A ladder of bounds on the lowest ¹Σ⁺, ³Σ⁺ and ³Π levels of LiHe₂H⁶⁺ (line with spacings R, 2R/3 and R, R = 1.25 bohr)

Two electrons move in the continuum around fixed nuclei: Li, He(1), He(2) and H lie on a line in that order, with spacings R, 2R/3 and R, where R = 1.25. In atomic units Ĥ = h₁ + h₂ + 1/r₁₂, with h = −∇²/2 − 3/r_Li − 2/r_He(1) − 2/r_He(2) − 1/r_H. Energies omit the nuclear repulsion, 4/0.8333 + 2/1.25 + 6/1.25 + 2/2.0833 + 6/2.0833 + 3/3.3333 ≈ 15.940. The point group is C∞v, of whose rotations about the z axis only multiples of 45° are used to sort the states. In each of the sectors ¹Σ⁺ (totally symmetric), ³Σ⁺ and ³Π (transforming like x), the levels are E₀ ≤ E₁ ≤ …, with each multiplet counted once. Enclose E₀.

Bounds are rounded outwards (lower ones and ρ down, upper ones up). Percentage gaps come from the printed numbers.

The simplest bound unites the centres. With the hydrogen-like g_A = −∇²/2 − 8/r_A, h = (3/8)g_Li + (1/4)g_He(1) + (1/4)g_He(2) + (1/8)g_H, so dropping the repulsion and filling each g's shells gives at least −64 for singlets (1s²) and −40 for triplets (1s 2s). The states of h below −2.01 are counted by the eigenvalues above 1 of its Birman–Schwinger kernel. Expanding that in 1540 Sturmians, with a bound on the rest, shows that eigenvalue number 18 is at most 0.973, so there are only 17: 7×σ + 4×π + δ. Gaussian orbitals |i⟩ approximate those, and 4×σ + 2×π more allow for correlation. Bounds on their residuals prove h ≥ Σ eᵢ|i⟩⟨i| − 2.01(1 − P), where P projects on all 25. These are the main ones used below, with their radius about the centre of charge, their mean inverse distance from each kind of centre (which shows where they sit) and their e:

orbital | √⟨r²⟩ | ⟨1/r_Li⟩ | ⟨1/r_He(1)⟩ | ⟨1/r_He(2)⟩ | ⟨1/r_H⟩ | e
1σ | 1.07 | 2.01 | 1.44 | 0.88 | 0.40 | −7.697
2σ | 1.07 | 1.61 | 1.46 | 1.43 | 0.51 | −6.955
3σ | 1.21 | 0.84 | 1.40 | 1.55 | 0.75 | −4.955
1π | 1.34 | 0.72 | 0.95 | 0.76 | 0.44 | −4.036
4σ | 1.9 | 0.60 | 0.74 | 0.85 | 0.79 | −3.397
2π | 1.8 | 0.73 | 0.68 | 0.70 | 0.48 | −3.128

¹Σ⁺ has 11·12/2 (σ⊗σ) + 6·7/2 (π⊗π) + 1·2/2 (δ⊗δ) = 88 configurations. ³Σ⁺ has 11·10/2 (σ⊗σ) + 6·5/2 (π⊗π) = 70 configurations. ³Π has 11·6 (σ⊗π) + 6·1 (π⊗δ) = 72 configurations. Without repulsion a configuration has its bare energy, the sum of its e. A state with an electron outside P is only known to lie above −7.697 − 2.01 = −9.707, a ceiling on every bound from these orbitals. Bazley's projection restores part of the repulsion: by Cauchy–Schwarz, 1/r₁₂ is at least the operator that is (Q r₁₂ Q)⁻¹ on a set Q of configurations and 0 elsewhere, so that replacement lowers every level.

Alone in Q, a configuration is lifted by 1/⟨r₁₂⟩, which is less than its true ⟨1/r₁₂⟩, while the others stay at their bare energies. The lowest few are:

sector | configuration | bare | ⟨r₁₂⟩ | bare + 1/⟨r₁₂⟩ | ⟨1/r₁₂⟩
¹Σ⁺ | (1σ)² | −7.697 − 7.697 = −15.394 | 1.097 | −14.48 | 1.29
¹Σ⁺ | 1σ 2σ | −7.697 − 6.955 = −14.652 | 0.8969 | −13.54 | 1.59
¹Σ⁺ | (2σ)² | −6.955 − 6.955 = −13.910 | 1.318 | −13.15 | 1.16
¹Σ⁺ | 1σ 3σ | −7.697 − 4.955 = −12.652 | 1.533 | −12.00 | 1.06
³Σ⁺ | 1σ 2σ | −7.697 − 6.955 = −14.652 | 1.673 | −14.05 | 0.671
³Σ⁺ | 1σ 3σ | −7.697 − 4.955 = −12.652 | 1.633 | −12.04 | 0.737
³Σ⁺ | 2σ 3σ | −6.955 − 4.955 = −11.910 | 1.692 | −11.32 | 0.754
³Σ⁺ | 1σ 4σ | −7.697 − 3.397 = −11.094 | 2.153 | −10.63 | 0.572
³Π | 1σ 1π | −7.697 − 4.036 = −11.733 | 1.612 | −11.11 | 0.726
³Π | 2σ 1π | −6.955 − 4.036 = −10.991 | 1.605 | −10.37 | 0.731
³Π | 1σ 2π | −7.697 − 3.128 = −10.825 | 1.859 | −10.29 | 0.654
³Π | 2σ 2π | −6.955 − 3.128 = −10.083 | 1.921 | −9.56 | 0.639

With Q made of all configurations of the lowest orbitals (14 s in all), each sector's first two levels are bounded as follows:

orbitals | size of Q in ¹Σ⁺ | E₀ ≥ | E₁ ≥ | size of Q in ³Σ⁺ | E₀ ≥ | E₁ ≥ | size of Q in ³Π | E₀ ≥ | E₁ ≥
1 | 1 | −14.652 | −14.483 | 0 | −14.652 | −12.652 | 0 | −11.733 | −10.991
2 | 3 | −14.449 | −13.458 | 1 | −14.055 | −12.652 | 0 | −11.733 | −10.991
3 | 6 | −14.431 | −13.421 | 3 | −14.026 | −12.023 | 0 | −11.733 | −10.991
5 | 7 | −14.425 | −13.420 | 3 | −14.026 | −12.023 | 3 | −11.110 | −10.825
7 | 16 | −14.412 | −13.397 | 10 | −14.019 | −12.001 | 5 | −11.104 | −10.825
12 | 25 | −14.409 | −13.376 | 16 | −14.017 | −11.997 | 14 | −11.089 | −10.387
17 | 39 | −14.406 | −13.369 | 27 | −14.016 | −11.992 | 32 | −11.076 | −10.372
21 | 61 | −14.390 | −13.341 | 46 | −14.009 | −11.980 | 50 | −11.069 | −10.366
25 | 88 | −14.376 | −13.283 | 70 | −14.004 | −11.968 | 72 | −11.058 | −10.358

For a normalized ψ of K symmetrized correlated Gaussians, λ = ⟨Ĥ⟩ is an upper bound and r = (Ĥ − λ)ψ is the residual. If λ < ρ ≤ E₁, then (Ĥ − E₀)(Ĥ − ρ) ≥ 0, which gives Temple's E₀ ≥ λ − ‖r‖²/(ρ − λ). Even with half its kinetic energy, h is certified to stay above −14.1. So with T the electrons' kinetic energy and any s > 0, Ĥ + c ≥ (T + s)/2 for c = 28.2 + s/2. Dividing the product by Ĥ + c discounts the residual's short wavelengths, and gives the weighted bound E₀ ≥ λ − μ(ρ + c)/(ρ − λ) for a certified μ ≥ 2⟨r|(T + s)⁻¹|r⟩. Both norms are rounded up far enough to cover the rounding of λ.

¹Σ⁺ has ρ = −13.283, s = 5 and c = 30.7:

K | λ | ‖r‖² | μ | Temple's bound | weighted bound | seconds
4 | −13.944 | 28.5 | 0.526 | −57.1 | −27.804 | 0.06
8 | −14.194 | 21.2 | 0.260 | −37.5 | −19.165 | 0.1
16 | −14.299 | 14.6 | 0.0802 | −28.7 | −15.674 | 0.3
32 | −14.328 | 7.25 | 0.0167 | −21.27 | −14.607 | 0.7
64 | −14.3350 | 3.18 | 0.00264 | −17.36 | −14.3788 | 1.9
128 | −14.33592 | 1.35 | 0.000255 | −15.62 | −14.34014 | 6.8
256 | −14.336009 | 0.562 | 2.34×10⁻⁵ | −14.870 | −14.336397 | 30

In the last row ρ − λ = 1.053009, so the weighted bound subtracts 2.34×10⁻⁵·17.417/1.053009 ≤ 0.000388.

³Σ⁺ has ρ = −11.968, s = 5 and c = 30.7:

K | λ | ‖r‖² | μ | Temple's bound | weighted bound | seconds
4 | −13.742 | 30.5 | 0.456 | −31.0 | −18.557 | 0.08
8 | −13.904 | 21.7 | 0.167 | −25.2 | −15.520 | 0.2
16 | −13.971 | 13.2 | 0.0458 | −20.57 | −14.400 | 0.4
32 | −13.9876 | 5.72 | 0.00767 | −16.82 | −14.0588 | 1.0
64 | −13.9905 | 3.00 | 0.00115 | −15.48 | −14.0012 | 2.6
128 | −13.99094 | 1.07 | 0.000109 | −14.520 | −13.99195 | 8.0
256 | −13.990981 | 0.429 | 1.16×10⁻⁵ | −14.204 | −13.991089 | 28

In the last row ρ − λ = 2.022981, so the weighted bound subtracts 1.16×10⁻⁵·18.732/2.022981 ≤ 0.000108.

³Π has ρ = −10.358, s = 10 and c = 33.2 (its Gaussians also reach ³Φ, which Bazley's bound puts above −9.707):

K | λ | ‖r‖² | μ | Temple's bound | weighted bound | seconds
4 | −10.833 | 13.5 | 0.192 | −39.3 | −20.066 | 0.1
8 | −10.954 | 10.9 | 0.0897 | −29.3 | −14.392 | 0.2
16 | −11.016 | 6.66 | 0.0346 | −21.2 | −12.218 | 0.6
32 | −11.035 | 4.19 | 0.00833 | −17.23 | −11.317 | 1.5
64 | −11.0389 | 2.05 | 0.00172 | −14.05 | −11.0967 | 3.9
128 | −11.0396 | 0.928 | 0.000321 | −12.41 | −11.0504 | 12
256 | −11.03979 | 0.395 | 6.90×10⁻⁵ | −11.620 | −11.04211 | 47

In the last row ρ − λ = 0.68179, so the weighted bound subtracts 6.90×10⁻⁵·22.842/0.68179 ≤ 0.00232.

Here are the lower bounds together. In brackets is each one's gap to the best upper bound, relative to the ionization energy (the ion's ground energy, from a separate trial function, less this level's upper bound: −7.693 + 14.336 = 6.643 for ¹Σ⁺, −7.693 + 13.990 = 6.297 for ³Σ⁺, −7.693 + 11.039 = 3.346 for ³Π).

method | ¹Σ⁺ | ³Σ⁺ | ³Π
united centres | −64 (748%) | −40 (413%) | −40 (866%)
bare | −15.394 (16%) | −14.652 (10%) | −11.733 (21%)
Bazley, one configuration | −14.652 (4.8%) | −14.055 (1.0%) | −11.113 (2.2%)
Bazley, 25 orbitals | −14.376 (0.60%) | −14.004 (0.21%) | −11.058 (0.54%)
Temple | −14.870 (8.0%) | −14.204 (3.4%) | −11.620 (17%)
weighted | −14.336397 (0.0058%) | −13.991089 (0.0017%) | −11.04211 (0.069%)
E₀ ∈ | [−14.336397, −14.336009] | [−13.991089, −13.990981] | [−11.04211, −11.03979]

³Σ⁺ − ¹Σ⁺ is in [0.344920, 0.345416], and the first row whose bound on ³Σ⁺ proves that order is "Bazley, one configuration". ³Π − ¹Σ⁺ is in [3.293899, 3.296607], and the first row whose bound on ³Π proves that order is "bare". Adding 15.94 for the centres puts ¹Σ⁺ above 1.603, at least 8.825 above separated ground-state Li⁺ + He²⁺ + He²⁺ + H⁺ (at most −(3 − 5/16)² ≤ −7.222, by a screened 1s² trial function). Adding 15.94 for the centres puts ³Σ⁺ above 1.948, at least 8.448 above separated ground-state Li²⁺ + He⁺ + He²⁺ + H⁺ (−9/2 − 2 = −6.5). The lowest triplet is ³Σ⁺, as the same methods give ³Π ≥ −11.04211, ³Δ ≥ −9.740 and at least −9.707 in every other sector. The last trial functions have these means, which are not bounds (Σ runs over the electrons, and equivalent centres are averaged):

state | kinetic energy | r₁₂ | 1/r₁₂ | Σ1/r_Li | Σ1/r_He(1) | Σ1/r_He(2) | Σ1/r_H
¹Σ⁺ | 6.366 | 1.45 | 0.878 | 3.476 | 2.992 | 2.144 | 0.880
³Σ⁺ | 7.443 | 1.75 | 0.637 | 3.597 | 2.787 | 2.388 | 0.930
³Π | 5.215 | 1.78 | 0.652 | 2.788 | 2.247 | 1.603 | 0.842